Three-index conditions on a few orbitals: hydroxyacetylene (HCCOH) with C1–C2 at 2.1 Å, (8e, 8o)

The model geometry is planar Cs, with these bond lengths in Å: C1–C2 1.21; C2–O 1.30; C1–H1 1.07; O–H2 0.98. Angles: C2–C1–H1 180°, C1–C2–O 180°, H2–O–C2 112°. From there C1–C2 is set to 2.1 Å, the pieces moving rigidly. H is the Coulomb Hamiltonian of 8 electrons in the 8 natural orbitals of a ¹A′ CASSCF/cc-pVDZ solution, with 7 inner orbitals (6 a′, 1 a″) kept full. This finite model is defined by its integrals in double precision, and its lower bounds say nothing about the continuum.

Orbitals (Cs labels; main atomic weights):
1 (a′): σ(C2–O); O 2p 60%, C2 2s 21%
2 (a′): σ(C1–C2); C2 2s 32%, C1 2p 25%, C2 2p 22%
3 (a″): π(C1–C2); C1 2p 56%, C2 2p 40%
4 (a′): in-plane π(C1–C2); C1 2p 52%, C2 2p 45%
5 (a′): in-plane π*(C1–C2); C2 2p 48%, C1 2p 47%
6 (a″): π*(C1–C2); C2 2p 51%, C1 2p 43%
7 (a′): σ*(C1–C2); C2 2s 31%, C1 2s 26%, C1 2p 24%
8 (a′): σ*(C2–O); C2 2p 45%, O 2p 23%

The determinant Φ with occupations |22220000⟩ lies at −151.1383 hartree. E is H's lowest singlet eigenvalue, in millihartree (mEh) from there, and −E will be called the correlation energy. On which orbitals must T1 and T2′ be imposed to mend the DQG lower bound?

Energy bounds are rounded outwards (lower ones down, upper ones up). The gaps and percentages that follow come from the printed numbers.

⟨H⟩ is linear in the one- and two-electron density matrices (the moments), so its minimum under conditions that every state obeys is a lower bound, here certified in interval arithmetic. The minimizing moments are called the optimum. With annihilators a, occupations n = a†a and their total N, ⟨B†B⟩ ≥ 0 for any linear combination B of monomials aa (D), a†a† (Q) or a†a (G). For aaa (T1) or a†aa (T2), the three-electron terms cancel in ⟨B†B + BB†⟩ ≥ 0. T2′ is ⟨B†B + CC†⟩ ≥ 0, where C is of type a†aa and B adds single annihilators to it. The moments are spin-invariant, and obey the sum rules ⟨X(N − 8)⟩ = ⟨XS_z⟩ = 0 for X = 1 or a†a.

Full CI (924 ¹A′ functions) gives a state Ψ with the leading weights |22220000⟩ 0.462, |22202000⟩ 0.095, |22111100⟩ 0.089, |22020200⟩ 0.072, |21120110⟩ 0.050, |21211010⟩ 0.046 and occupations 1.982, 1.767, 1.472, 1.469, 0.496, 0.435, 0.362, 0.016. With such a weight, Φ may lie well above the Hartree–Fock determinant, which would make relative gaps look smaller. Another singlet lies only about 64 mEh higher, so an optimum may resemble a mixture of states more than Ψ. Ψ proves E ≤ −343.88 and is numerically exact, so a lower bound's gap to that is its own slack. DQG gives E ≥ −377.1 in 0.3 s, a gap of 33.22 mEh, or 9.7% of the correlation energy.

Restricted to k orbitals, T1 and T2′ are matrices with one row for each operator, or k(2k² − k + 1) spin-adapted rows. The DQG optimum, with (uncertified) occupations 1.973, 1.800, 1.423, 1.431, 0.425, 0.372, 0.552, 0.025, violates them by over 10⁻⁵ on 5 of the 28 pairs, 42 of the 56 triples and 69 of the 70 quadruples of orbitals. An eigenvalue is the least value of a condition's mean square over B with coefficients of norm 1. Each line below adds the conditions on one of the most violated sets to DQG, or on all sets of a size at once, as separate matrices.
orbitals | rows | lowest eigenvalue | E ≥ | DQG gap closed
{7,8} | 14 | −0.0022 | −377.0 | 0.3%
{1,5} | 14 | −0.0019 | −377.1 | 0%
{2,3,4} | 48 | −0.050 | −376.0 | 3.3%
{4,5,7} | 48 | −0.038 | −376.9 | 0.6%
{3,6,7} | 48 | −0.038 | −376.9 | 0.6%
{3,4,5,7} | 116 | −0.051 | −376.4 | 2.1%
{2,3,4,6} | 116 | −0.051 | −375.7 | 4.2%
{1,2,3,4} | 116 | −0.050 | −375.9 | 3.6%
{2,3,4,7} | 116 | −0.050 | −375.0 | 6.3%
all pairs | 392 | – | −376.9 | 0.6%
all triples | 2688 | – | −372.8 | 13%
all quadruples | 8120 | – | −365.3 | 36%

Now grow the best of those quadruples, 2 [σ(C1–C2)], 3 [π(C1–C2)], 4 [in-plane π(C1–C2)] and 7 [σ*(C1–C2)], by adding each time the orbital that exposes the lowest eigenvalue. The DQG optimum violates T2′ on the set. For B = a†₂↓a₄↑a₃↑ (braces are anticommutators), {B†, B} = (1−n₂↓)n₃↑n₄↑ + n₂↓(1−n₃↑)(1−n₄↑) = n₂↓ − n₂↓n₃↑ − n₂↓n₄↑ + n₃↑n₄↑ has the mean 0.059 in Ψ, but −0.032 in that optimum. With 116 rows on {2,3,4,7} (0.3 s), E ≥ −375.0: 6.3% of the DQG gap is closed.

Adding orbital 1, 5, 6 or 8 would expose an eigenvalue of −0.0090, −0.053, −0.058 or −0.0046, so 6 [π*(C1–C2)] is next. The previous optimum violates T1 on the enlarged set. Take B₁ = a₇↓a₇↑a₆↑ and B₂ = a₆↑a₃↓a₃↑.
rounded mean of | Ψ | optimum
{B₁†, B₁} = n₆↑n₇↑n₇↓ + (1−n₆↑)(1−n₇↑)(1−n₇↓) = 1 − n₆↑ − n₇↑ − n₇↓ + n₆↑n₇↑ + n₆↑n₇↓ + n₇↑n₇↓ | 0.631 | 0.610
{B₂†, B₂} = n₃↑n₃↓n₆↑ + (1−n₃↑)(1−n₃↓)(1−n₆↑) | 0.047 | 0.045
{B₁†, B₂} = [n₆↑ + (1−n₆↑)]a†₇↑a†₇↓a₃↓a₃↑ = a†₇↑a†₇↓a₃↓a₃↑ | −0.160 | −0.219
In the last column the cross term's size exceeds the Cauchy–Schwarz limit √(0.610×0.045) = 0.166. For B = B₁ + 3B₂, ⟨B†B + BB†⟩ = 0.610 + 9×0.045 − 6×0.219 = −0.299, against 0.094 in Ψ.
The previous optimum violates T2′ on the enlarged set. Take B₁ = a†₇↓a₄↑a₃↑, B₂ = a†₃↓a₇↑a₄↑, B₃ = a†₄↓a₇↑a₃↑ and B₄ = a†₄↓a₆↑a₂↑, with {B₁†, B₄} = {B₂†, B₄} = 0.
rounded mean of | Ψ | optimum
{B₁†, B₁} = n₃↑n₄↑(1−n₇↓) + (1−n₃↑)(1−n₄↑)n₇↓ = n₇↓ + n₃↑n₄↑ − n₃↑n₇↓ − n₄↑n₇↓ | 0.521 | 0.514
{B₂†, B₂} = (1−n₃↓)n₄↑n₇↑ + n₃↓(1−n₄↑)(1−n₇↑) | 0.171 | 0.206
{B₃†, B₃} = n₃↑(1−n₄↓)n₇↑ + (1−n₃↑)n₄↓(1−n₇↑) | 0.129 | 0.173
{B₄†, B₄} = n₂↑(1−n₄↓)n₆↑ + (1−n₂↑)n₄↓(1−n₆↑) | 0.076 | 0.035
{B₁†, B₂} = [n₄↑ + (1−n₄↑)]a†₃↑a†₃↓a₇↓a₇↑ = a†₃↑a†₃↓a₇↓a₇↑ | −0.160 | −0.219
{B₁†, B₃} = −[n₃↑ + (1−n₃↑)]a†₄↑a†₄↓a₇↓a₇↑ = −a†₄↑a†₄↓a₇↓a₇↑ | 0.100 | 0.191
{B₂†, B₃} = −[n₇↑ + (1−n₇↑)]a†₄↑a†₄↓a₃↓a₃↑ = −a†₄↑a†₄↓a₃↓a₃↑ | −0.024 | −0.010
{B₃†, B₄} = [(1−n₄↓) + n₄↓]a†₃↑a†₇↑a₆↑a₂↑ = a†₃↑a†₇↑a₆↑a₂↑ | −0.073 | −0.063
For B = B₁ + B₂ − 2B₃ − 2B₄, the last column gives ⟨B†B + BB†⟩ = 0.514 + 0.206 + 4×0.173 + 4×0.035 − 2×0.219 − 4×0.191 + 4×0.010 − 8×0.063 = −0.114, against 0.304 in Ψ. With 230 rows on {2,3,4,6,7} (0.4 s), E ≥ −372.3: 14% of the DQG gap is closed.

Adding orbital 1, 5 or 8 would expose an eigenvalue of −0.014, −0.061 or −0.0095, so 5 [in-plane π*(C1–C2)] is next. The previous optimum violates T1 on the enlarged set. Take B₁ = a₇↓a₇↑a₅↑ and B₂ = a₅↑a₄↓a₄↑.
rounded mean of | Ψ | optimum
{B₁†, B₁} = n₅↑n₇↑n₇↓ + (1−n₅↑)(1−n₇↑)(1−n₇↓) = 1 − n₅↑ − n₇↑ − n₇↓ + n₅↑n₇↑ + n₅↑n₇↓ + n₇↑n₇↓ | 0.614 | 0.564
{B₂†, B₂} = n₄↑n₄↓n₅↑ + (1−n₄↑)(1−n₄↓)(1−n₅↑) | 0.020 | 0.020
{B₁†, B₂} = [n₅↑ + (1−n₅↑)]a†₇↑a†₇↓a₄↓a₄↑ = a†₇↑a†₇↓a₄↓a₄↑ | −0.100 | −0.150
In the last column the cross term's size exceeds the Cauchy–Schwarz limit √(0.564×0.020) = 0.106. For B = B₁ + 3B₂, ⟨B†B + BB†⟩ = 0.564 + 9×0.020 − 6×0.150 = −0.156, against 0.194 in Ψ.
The previous optimum violates T2′ on the enlarged set. For B = a†₅↓a₆↑a₃↑, {B†, B} = n₃↑(1−n₅↓)n₆↑ + (1−n₃↑)n₅↓(1−n₆↑) = n₅↓ − n₃↑n₅↓ + n₃↑n₆↑ − n₅↓n₆↑ has the mean 0.032 in Ψ, but −0.013 in that optimum. With 402 rows on {2,3,4,5,6,7} (0.8 s), E ≥ −366.2: 33% of the DQG gap is closed.

Adding orbital 1 or 8 would expose an eigenvalue of −0.024 or −0.012, so 1 [σ(C2–O)] is next. The previous optimum violates T1 on the enlarged set. Take B₁ = a₄↓a₃↑a₁↑, B₂ = a₄↑a₃↓a₁↑, B₃ = a₆↓a₅↑a₁↑ and B₄ = a₆↑a₅↓a₁↑.
rounded mean of | Ψ | optimum
{B₁†, B₁} = n₁↑n₃↑n₄↓ + (1−n₁↑)(1−n₃↑)(1−n₄↓) = 1 − n₁↑ − n₃↑ − n₄↓ + n₁↑n₃↑ + n₁↑n₄↓ + n₃↑n₄↓ | 0.5766 | 0.5410
{B₂†, B₂} = n₁↑n₃↓n₄↑ + (1−n₁↑)(1−n₃↓)(1−n₄↑) | 0.5765 | 0.5404
{B₃†, B₃} = n₁↑n₅↑n₆↓ + (1−n₁↑)(1−n₅↑)(1−n₆↓) | 0.0993 | 0.0685
{B₄†, B₄} = n₁↑n₅↓n₆↑ + (1−n₁↑)(1−n₅↓)(1−n₆↑) | 0.0993 | 0.0680
{B₁†, B₂} = [n₁↑ + (1−n₁↑)]a†₃↑a†₄↓a₄↑a₃↓ = a†₃↑a†₄↓a₄↑a₃↓ | −0.0442 | −0.0442
{B₁†, B₃} = [n₁↑ + (1−n₁↑)]a†₃↑a†₄↓a₆↓a₅↑ = a†₃↑a†₄↓a₆↓a₅↑ | −0.1675 | −0.1376
{B₁†, B₄} = [n₁↑ + (1−n₁↑)]a†₃↑a†₄↓a₆↑a₅↓ = a†₃↑a†₄↓a₆↑a₅↓ | 0.1203 | 0.1207
{B₂†, B₃} = [n₁↑ + (1−n₁↑)]a†₃↓a†₄↑a₆↓a₅↑ = a†₃↓a†₄↑a₆↓a₅↑ | 0.1203 | 0.1207
{B₂†, B₄} = [n₁↑ + (1−n₁↑)]a†₃↓a†₄↑a₆↑a₅↓ = a†₃↓a†₄↑a₆↑a₅↓ | −0.1675 | −0.1376
{B₃†, B₄} = [n₁↑ + (1−n₁↑)]a†₅↑a†₆↓a₆↑a₅↓ = a†₅↑a†₆↓a₆↑a₅↓ | −0.0443 | −0.0413
For B = 2B₁ − 2B₂ + 5B₃ − 5B₄, the last column gives ⟨B†B + BB†⟩ = 4×0.5410 + 4×0.5404 + 25×0.0685 + 25×0.0680 + 8×0.0442 − 20×0.1376 − 20×0.1207 − 20×0.1207 − 20×0.1376 + 50×0.0413 = −0.1753, against 0.6340 in Ψ.
The previous optimum violates T2′ on the enlarged set. Take B₁ = a†₇↓a₃↑a₁↑, B₂ = a†₂↓a₆↑a₁↑ and B₃ = a†₁↓a₆↑a₁↑.
rounded mean of | Ψ | optimum
{B₁†, B₁} = n₁↑n₃↑(1−n₇↓) + (1−n₁↑)(1−n₃↑)n₇↓ = n₇↓ + n₁↑n₃↑ − n₁↑n₇↓ − n₃↑n₇↓ | 0.6446 | 0.5999
{B₂†, B₂} = n₁↑(1−n₂↓)n₆↑ + (1−n₁↑)n₂↓(1−n₆↑) | 0.0496 | 0.0332
{B₃†, B₃} = n₁↑(1−n₁↓)n₆↑ + (1−n₁↑)n₁↓(1−n₆↑) | 0.0014 | 0.0003
{B₁†, B₂} = [n₁↑ + (1−n₁↑)]a†₂↓a†₃↑a₇↓a₆↑ = a†₂↓a†₃↑a₇↓a₆↑ | 0.1195 | 0.1300
{B₁†, B₃} = [n₁↑ + (1−n₁↑)]a†₁↓a†₃↑a₇↓a₆↑ = a†₁↓a†₃↑a₇↓a₆↑ | 0.0011 | −0.0049
{B₂†, B₃} = −[n₁↑n₆↑ − (1−n₁↑)(1−n₆↑)]a†₁↓a₂↓ = (1 − n₁↑ − n₆↑)a†₁↓a₂↓ | 0.0010 | 0.0054
For B = B₁ − 4B₂ + 6B₃, the last column gives ⟨B†B + BB†⟩ = 0.5999 + 16×0.0332 + 36×0.0003 − 8×0.1300 − 12×0.0049 − 48×0.0054 = −0.2161, against 0.4978 in Ψ. With 644 rows on {1,2,3,4,5,6,7} (2.0 s), E ≥ −360.39: 50% of the DQG gap is closed.

Orbital 8 [σ*(C2–O)] comes last. With 968 rows on {1,2,3,4,5,6,7,8} (5.6 s), E ≥ −351.24: 78% of the DQG gap is closed, and 7.36 mEh (2.1% of the correlation energy) is left.

So 7 of the 8 orbitals, with 67% of the rows, bring 65% of what all 8 gain.